Cutting planes from counting electrons and coupling spins: 9 electrons in 8 orbitals of the isocyanato radical with its N–C bond stretched to 2.50 Å

The isocyanato radical (CNO, SMILES [N]=C=O), with its N–C bond stretched from 1.20 to 2.50 Å. It lies along z. Bond lengths in Å: C–O 1.16. We keep 9 electrons in 8 localized ROHF/def2-SVP orbitals of the doublet, and freeze the other 12. Filled in the mean field: 1 = sp(C), 2 = s(N), 3 = πy(C–O), 4 = px(N). Half filled: 5 = py(N). Empty: 6 = πx*(C–O), 7 = πy*(C–O), 8 = pz(N).

H = Σ h_pq E_pq + ½ Σ (pq|rs)(E_pq E_rs − δ_qr E_ps), where E_pq = a_p†a_q + b_p†b_q, and a and b annihilate up and down electrons. Our bounds are for this finite model, defined by these rounded integrals, with h_pq = h_qp, (pq|rs) = (qp|rs) = (rs|pq) and all others zero. Repulsion integrals under 3 were replaced by their mean field. All energies are in millihartree.
h11 = −3199, h22 = −4197, h33 = −2775, h44 = −3702, h55 = −3745, h66 = −2698, h77 = −2637, h88 = −3819, h12 = −41, h18 = 105, h28 = 137, h35 = −10, h37 = −177, h46 = 55, h57 = 44
(11|11) = 633, (11|22) = 252, (11|33) = 363, (11|44) = 247, (11|55) = 247, (11|66) = 511, (11|77) = 511, (11|88) = 277, (22|22) = 681, (22|33) = 156, (22|44) = 655, (22|55) = 666, (22|66) = 195, (22|77) = 194, (22|88) = 675, (33|33) = 645, (33|44) = 155, (33|55) = 155, (33|66) = 484, (33|77) = 518, (33|88) = 167, (44|44) = 679, (44|55) = 621, (44|66) = 193, (44|77) = 192, (44|88) = 630, (55|55) = 703, (55|66) = 192, (55|77) = 192, (55|88) = 641, (66|66) = 570, (66|77) = 522, (66|88) = 212, (77|77) = 571, (77|88) = 211, (88|88) = 724
(12|12) = 3, (13|13) = 16, (16|16) = 76, (17|17) = 76, (18|18) = 20, (24|24) = 135, (25|25) = 137, (28|28) = 136, (36|36) = 13, (37|37) = 136, (45|45) = 35, (48|48) = 35, (58|58) = 36, (67|67) = 24, (68|68) = 3, (78|78) = 3
(11|18) = 62, (11|28) = −45, (11|37) = 102, (11|46) = 11, (11|57) = 8, (22|18) = −55, (22|35) = 4, (22|37) = 25, (22|46) = −26, (22|57) = −20, (33|12) = −3, (33|18) = 35, (33|28) = −19, (33|35) = −7, (33|37) = −115, (33|46) = 12, (33|57) = 10, (44|18) = −50, (44|28) = −4, (44|35) = 3, (44|37) = 24, (44|46) = −28, (44|57) = −18, (55|18) = −51, (55|28) = −4, (55|35) = 4, (55|37) = 24, (55|46) = −24, (55|57) = −22, (66|12) = −4, (66|18) = 54, (66|28) = −29, (66|37) = 18, (66|46) = 14, (66|57) = 8, (77|12) = −4, (77|18) = 54, (77|28) = −29, (77|37) = 26, (77|46) = 12, (77|57) = 10, (88|12) = 3, (88|18) = −57, (88|28) = −7, (88|35) = 4, (88|37) = 29, (88|46) = −24, (88|57) = −18
(12|28) = −18, (13|17) = 34, (13|25) = 3, (13|78) = 6, (14|16) = 5, (14|48) = −5, (15|17) = 4, (15|58) = −5, (16|24) = 7, (16|26) = −3, (16|68) = 13, (17|25) = 6, (17|27) = −3, (17|38) = 5, (17|78) = 13, (18|37) = 14, (18|46) = 5, (18|57) = 3, (24|26) = −8, (24|48) = −3, (25|27) = −6, (25|58) = −3, (28|37) = −6, (28|46) = −3, (35|37) = 4, (36|67) = 5

How far can a lower bound on the energy E of the lowest doublet be raised by linear inequalities that can be derived by hand, with no new matrix conditions? The variational 2-RDM (two-electron reduced density matrix) lower bound, or bootstrap, is a semidefinite program. Its unknowns are the one- and two-body moments (expectation values), and it minimizes ⟨H⟩ under conditions that the true state meets. The moments that it finds, the minimizer, need not be those of any state. They can be taken real, and averaged over spin rotations and the changes of orbitals' signs that leave H unchanged. For an open shell, averaging over rotations makes the program smaller but the bound weaker. We start with the sum rules ⟨N⟩ = 9, ⟨E_pq N⟩ = 9⟨E_pq⟩ and ⟨S²⟩ = ¾, and with ⟨O†O⟩ ≥ 0 for every O that removes two electrons (the P condition), adds two (Q) or moves one (G). At each step we try several further conditions, and keep the cheapest that gains at least half as much as the best.

For orbital 1, say, α1 = a1†a1, β1 = b1†b1, α1′ = 1 − α1, n1 = E11, m1 = 2 − n1, S1 is its spin, and z1, s1 and d1 project on zero, single and double occupation. A configuration lists the number of electrons in each orbital. The upper bound comes from a truncated configuration-interaction (CI) trial state, here CI in the configurations 22221000, 22201002, 22021020, 20221002, 02221200, 02221020, 12211101, 22121010, 22001022, 12121011, 02201202 and 02201022, at −18695.664. Its main configurations, with their weights rounded down, are 22221000 88.4%, 22201002 7.8%, 22021020 1.4%, 20221002 0.65%, 02221200 0.57%, 02221020 0.51%. We build several such states with the help of full CI, which is affordable here, and pick one with a small error. Full CI also guides the search, by showing how much is left to gain. Numbers are computed in floating point unless they are called proved. Proved bounds are rounded outwards. Unproved energies and gains can be off by 1 in their last digit, as we round them so that they add up. Working uses the printed numbers, an expectation value given without working uses the unrounded moments, and a 0 may be a small number rounded.

Step 1. P, Q and G give −18739.168, which leaves a gap of 43.504. We show a few of the moments, rounded, in units of 10⁻³. We mostly pick ones that differ a lot from the trial state's, or that a test below depends on.
moment | meaning | trial state | minimizer
m4 | holes in px(N) | 162 | 717
n8 | electrons in pz(N) | 176 | 560
m1n6 | holes in sp(C) times electrons in πx*(C–O) | 26 | 221
m1n8 | holes in sp(C) times electrons in pz(N) | 6 | 208
S4·S6 | spin correlation of px(N) and πx*(C–O) | −1 | −119
S5·S6 | spin correlation of py(N) and πx*(C–O) | 0 | −116
E81 | an electron from sp(C) to pz(N) | −1 | −129
Against the trial state, the minimizer changes the terms of H that move no electrons by +15.34. Among the others, it saves most on moving an electron from sp(C) to pz(N) (−20.14), then a pair from πy(C–O) to πy*(C–O) (−16.55), then a pair from sp(C) to πx*(C–O) (−10.73).

To find the numbered tests, we scan thousands of simple inequalities at the minimizer, and pick a few that it breaks, favouring short ones with a large estimated gain.

(1) W = 3 S4·S6 + 2 S5·S6 vanishes unless πx*(C–O) has an unpaired electron. If only orbital 4 has one too, W ≥ −9/4, and if only 5 has, W ≥ −3/2. If both have, W is 5/4 in the quartet and −5/4 ± ½√7 in the doublets. So, rounding down, W ≥ −(21/8) s6.
⟨(21/8) s6 + 3 S4·S6 + 2 S5·S6⟩ = (21/8)(112) + 3(−119) + 2(−116) = −295, which is impossible. The trial state gives 0.4.

(2) X = α6 + α8 − α1′ takes integer values, so X(X − 1) ≥ 0.
⟨½X(X − 1)⟩ = ⟨α1′ − α1′α6 − α1′α8 + α6α8⟩ = 79 − 48 − 78 + 10 = −37, which is impossible. The trial state gives 5.2.

(3) The spin of πx*(C–O) can't pair fully with px(N), py(N) and pz(N) at once. They have spin j ≤ 3/2, and its product with a spin ½ is at least −(j + 1)/2. So S6·(S4 + S5 + S8) ≥ −(5/4) s6.
⟨(5/4) s6 + S4·S6 + S5·S6 + S6·S8⟩ = (5/4)(112) + (−119) + (−116) + (−105) = −200, which is impossible. The trial state gives 0.3.

A condition's cost is its number of Lagrange multipliers: one for an equation or inequality, and r(r + 1)/2 for each spin block with r rows, which makes 6304 for P, Q and G. Its gain is the rise in the bound when we add it and solve again.
condition | cost | gain
(1) alone | 1 | 5.576
(2) alone | 1 | 2.142
(3) alone | 1 | 9.618
(2) for every choice of orbitals | 56 | 14.944
(1) for every choice of orbitals | 336 | 19.914
We keep (2) for every choice of orbitals, and the gap falls to 28.560.

Step 2.
moment | meaning | trial state | minimizer
d7 | πy*(C–O) doubly occupied | 22 | 50
m4 | holes in px(N) | 162 | 630
z1 | sp(C) empty | 12 | 48
S4·S6 | spin correlation of px(N) and πx*(C–O) | −1 | −79
E81 | an electron from sp(C) to pz(N) | −1 | −142

(4) Let T = S1 + S6, the spin of sp(C) and πx*(C–O), and R = S − T. They must couple to spin ½, so T·S = ½(S² + T² − R²) is 0 if T² = 0, and otherwise has these ranges: T² = ¾, −¼ to ¾; T² = 2, −½ to 1. So T² + 3 T·S ≥ 0.
⟨T²⟩ = ⟨¾ s1 + ¾ s6 + 2 S1·S6⟩ = ¾(45) + ¾(96) + 2(15) ≈ 136
⟨T·R⟩ = ⟨S1·S2 + S1·S3 + S1·S4 + S1·S5 + S1·S7 + S1·S8 + S2·S6 + S3·S6 + S4·S6 + S5·S6 + S6·S7 + S6·S8⟩ = −1 + (−3) + (−39) + (−60) + 12 + (−32) + (−2) + 6 + (−79) + (−75) + 14 + (−55) = −314
With T·S = T² + T·R, ⟨T² + 3 T·S⟩ = ⟨4 T² + 3 T·R⟩ = 4(136) + 3(−314) = −398, which is impossible. The trial state gives 1.8.

(5) The spin of sp(C) can't pair fully with px(N), py(N) and pz(N) at once. They have spin j ≤ 3/2. So S1·(S4 + S5 + S8) ≥ −(5/4) s1.
⟨(5/4) s1 + S1·S4 + S1·S5 + S1·S8⟩ = (5/4)(45) + (−39) + (−60) + (−32) ≈ −75, which is impossible. The trial state gives 0.7.

(6) W = 3 S5·S7 + 2 S4·S7 vanishes unless πy*(C–O) has an unpaired electron. If only orbital 5 has one too, W ≥ −9/4, and if only 4 has, W ≥ −3/2. If both have, W is 5/4 in the quartet and −5/4 ± ½√7 in the doublets. So, rounding down, W ≥ −(21/8) s7.
⟨(21/8) s7 + 3 S5·S7 + 2 S4·S7⟩ = (21/8)(26) + 3(−43) + 2(−54) ≈ −169, which is impossible. The trial state gives 4.7.

condition | cost | gain
(4) alone | 1 | 4.488
(5) alone | 1 | 2.159
(6) alone | 1 | 0.827
(3) alone | 1 | 1.880
(4) for every choice of orbitals | 28 | 5.588
(6) for every choice of orbitals | 336 | 6.515
(1) for every choice of orbitals | 336 | 6.515
We keep (4) alone, and the gap falls to 24.072.

Step 3.
moment | meaning | trial state | minimizer
s5 | py(N) singly occupied | 1000 | 673
m3n6 | holes in πy(C–O) times electrons in πx*(C–O) | 0 | 90
S5·S7 | spin correlation of py(N) and πy*(C–O) | 0 | −41
S6·S7 | spin correlation of πx*(C–O) and πy*(C–O) | 0 | 17
E81 | an electron from sp(C) to pz(N) | −1 | −119

(7) The spin of πx*(C–O) can couple to πy*(C–O) only while that holds one electron, and S6·S7 is −¾ in a singlet and ¼ in a triplet. So S6·S7 ≤ ¼ s7.
⟨¼ s7 − S6·S7⟩ = ¼(25) − 17 = −10.75, which is impossible. The trial state gives 0.5.

(8) Let T = S2 + S5 + S7, the spin of s(N), py(N) and πy*(C–O), and X = s5 − s2 − s7. If just 5 is singly occupied, X = 1 and a spin is left over, so T² ≥ ¾. Otherwise X ≤ 0. So T² ≥ ¾X.
⟨T² − ¾X⟩ = ⟨(3/2) s2 + (3/2) s7 + 2 S2·S5 + 2 S2·S7 + 2 S5·S7⟩ = (3/2)(1) + (3/2)(25) + 2(3) + 2(−1) + 2(−41) = −39, which is impossible. The trial state gives 2.7.

(9) X = β6 + α7 − α3′ takes integer values, so X(X − 1) ≥ 0.
⟨½X(X − 1)⟩ = ⟨α3′ − α3′β6 − α3′α7 + β6α7⟩ = 34 − 25 − 34 + 12 = −13, which is impossible. The trial state gives 0.1.

A triangle inequality says that the probabilities of an occupation pattern on three spin orbitals and of its opposite have a nonnegative sum.
condition | cost | gain
(7) alone | 1 | 0.293
(8) alone | 1 | 0.134
(9) alone | 1 | 0.795
(7), (8) and (9) | 3 | 0.958
(7) for every choice of orbitals | 56 | 1.696
(8) for every choice of orbitals | 168 | 0.736
(9) for every choice of orbitals | 168 | 0.875
(6) for every choice of orbitals | 336 | 2.431
(1) for every choice of orbitals | 336 | 2.431
all triangle inequalities | 1120 | 2.879
We keep (7) for every choice of orbitals, and the gap falls to 22.376.

Step 4. The unit is now 10⁻⁴.
moment | meaning | trial state | minimizer
s5 | py(N) singly occupied | 10000 | 6623
m1m3 | holes in sp(C) times holes in πy(C–O) | 6 | 940
m3n8 | holes in πy(C–O) times electrons in pz(N) | 57 | 959
S5·S7 | spin correlation of py(N) and πy*(C–O) | 0 | −471
E81 | an electron from sp(C) to pz(N) | −10 | −1177
Against the trial state, the minimizer changes the terms of H that move no electrons by +31.09. Among the others, it saves most on moving an electron from sp(C) to pz(N) (−13.59), then a pair from πy(C–O) to πy*(C–O) (−8.33), then a pair from sp(C) to πx*(C–O) (−7.31).

(10) W = 3 S5·S7 + S4·S7 vanishes unless πy*(C–O) has an unpaired electron. If only orbital 5 has one too, W ≥ −9/4, and if only 4 has, W ≥ −¾. If both have, W is 1 in the quartet and −1 ± ½√7 in the doublets. So, rounding down, W ≥ −(19/8) s7.
⟨(19/8) s7 + 3 S5·S7 + S4·S7⟩ = (19/8)(411) + 3(−471) + (−464) ≈ −901, which is impossible. The trial state gives 42.

(11) X = α7 + α8 − α2′ − α3′ takes integer values, so X(X − 1) ≥ 0.
⟨½X(X − 1)⟩ = ⟨α2′ + α3′ + α2′α3′ − α2′α7 − α2′α8 − α3′α7 − α3′α8 + α7α8⟩ = 95 + 329 + 14 − 85 − 93 − 328 − 270 + 270 = −68, which is impossible. The trial state gives 5.3.

(12) An orbital that is empty or doubly occupied acts as a spin ½ (Anderson's pseudospin), which adding a pair flips. W = ¼[(n1 − 1)(n3 − 1) + (E13² + E31²)] is a product of the pseudospins of sp(C) and πy(C–O). It is ¼ or −¾ if neither is singly occupied, and otherwise 0. So W ≤ ¼(1 − s1).
⟨¼(1 − s1) − W⟩ = ⟨¼ m3 + ½ z1 − ¼ m1m3 − ½ E31²⟩ = ¼(657) + ½(335) − ¼(940) − ½(269) ≈ −38, which is impossible. The trial state gives 48. Mixing in 38/86 ≈ 44% of the trial state would repair it, so alone it can close at most that much of the gap.

condition | cost | gain
(10) alone | 1 | 0.327
(11) alone | 1 | 0.784
(12) alone | 1 | 0.336
(12) for every choice of orbitals | 56 | 0.336
(10) for every choice of orbitals | 336 | 1.037
(6) for every choice of orbitals | 336 | 1.759
all triangle inequalities | 1120 | 1.896
We keep (6) for every choice of orbitals, and the gap falls to 20.617.

Step 5.
moment | meaning | trial state | minimizer
d7 | πy*(C–O) doubly occupied | 219 | 350
s5 | py(N) singly occupied | 10000 | 6322
z3 | πy(C–O) empty | 162 | 280
m3n7 | holes in πy(C–O) times electrons in πy*(C–O) | 667 | 1375
E81 | an electron from sp(C) to pz(N) | −10 | −1225

(13) The spin of πy*(C–O) can't pair fully with px(N), py(N) and pz(N) at once. They have spin j ≤ 3/2. So S7·(S4 + S5 + S8) ≥ −(5/4) s7.
⟨(5/4) s7 + S4·S7 + S5·S7 + S7·S8⟩ = (5/4)(336) + (−176) + (−176) + (−176) = −108, which is impossible. The trial state gives 19. So alone it can close at most 108/127 ≈ 85% of the gap.

(14) While πy(C–O) holds one electron, the other orbitals have spin 0 or 1, to make ½ in all. Then S3·S = ½(S² + S3² − (S − S3)²) is ¾ or −¼. So S3·S ≥ −¼ s3.
⟨S3·S⟩ = ⟨¾ s3 + S1·S3 + S2·S3 + S3·S4 + S3·S5 + S3·S6 + S3·S7 + S3·S8⟩ = ¾(171) + (−42) + 0 + (−90) + (−90) + 43 + (−62) + (−90) ≈ −203
⟨¼ s3 + S3·S⟩ = ¼(171) + (−203) ≈ −160, which is impossible. The trial state gives 4.6.

(15) X = α6 + α7 + β7 − α3′ − β3′ takes integer values, so X(X − 1) ≥ 0.
⟨½X(X − 1)⟩ = ⟨α3′ + β3′ + α3′β3′ − α3′α6 − β3′α6 − α3′α7 − β3′α7 − α3′β7 − β3′β7 + α6α7 + α6β7 + α7β7⟩ = 365 + 365 + 280 − 205 − 234 − 364 − 323 − 323 − 364 + 220 + 164 + 350 = −69, which is impossible. The trial state gives 56. So alone it can close at most 69/125 ≈ 55% of the gap.

condition | cost | gain
(13) alone | 1 | 0.408
(14) alone | 1 | 0.665
(15) alone | 1 | 0.348
(14) for every choice of orbitals | 8 | 1.670
(15) for every choice of orbitals | 168 | 0.348
(10) for every choice of orbitals | 336 | 0.000
all triangle inequalities | 1120 | 0.833
The last addition has cut the gain of (10) for every choice of orbitals from 1.037 to 0.000. We keep (14) for every choice of orbitals, and the gap falls to 18.947.

Erdahl's T1 condition is ⟨O†O + OO†⟩ ≥ 0 for any sum O of products of three annihilators. The three-body terms cancel. T2 is like T1, but for products of a creator followed by two annihilators. T2′ extends T2 by letting each of its two squares add its own single annihilators, on any of the same orbitals, to O.
These five additions cost 457, and close 56% of the gap. Leaving out each addition in turn would lose 0.197, 0.000, 1.901, 0.329 and 1.670. So (4) could now be dropped. For comparison, P, Q and G would leave 18.894 with all of T1 at a cost of 15792, or 4.709 with all of T2′ at a cost of 164856. On top of all of T2′, our inequalities would still gain 1.275, so it doesn't imply them all.

For the member of the multiplet with Sz = S, which S₊ annihilates, instead of the average over rotations, P, Q and G alone would cost 18200 and leave an energy gap of 18.003.

For the conditions that we kept, the Lagrange multipliers write H as a constant plus terms with nonnegative expectation values (a sum-of-squares certificate, too long to print). Rounding them and the trial state, checking in exact arithmetic and rounding the result outwards proves −18714.611 ≤ E ≤ −18695.663.
Evaluating the certificate in the trial state shows where the remaining gap is, rounded so as to add up: 2.045 in P, 5.287 in Q, 11.082 in G, 0.303 in (2) for every choice of orbitals, 0.117 in (7) for every choice of orbitals, 0.029 in (6) for every choice of orbitals and 0.084 in (14) for every choice of orbitals. The other condition has under 0.001. Full CI gives −18698.043, so 2.379 of the gap is the trial state's own error.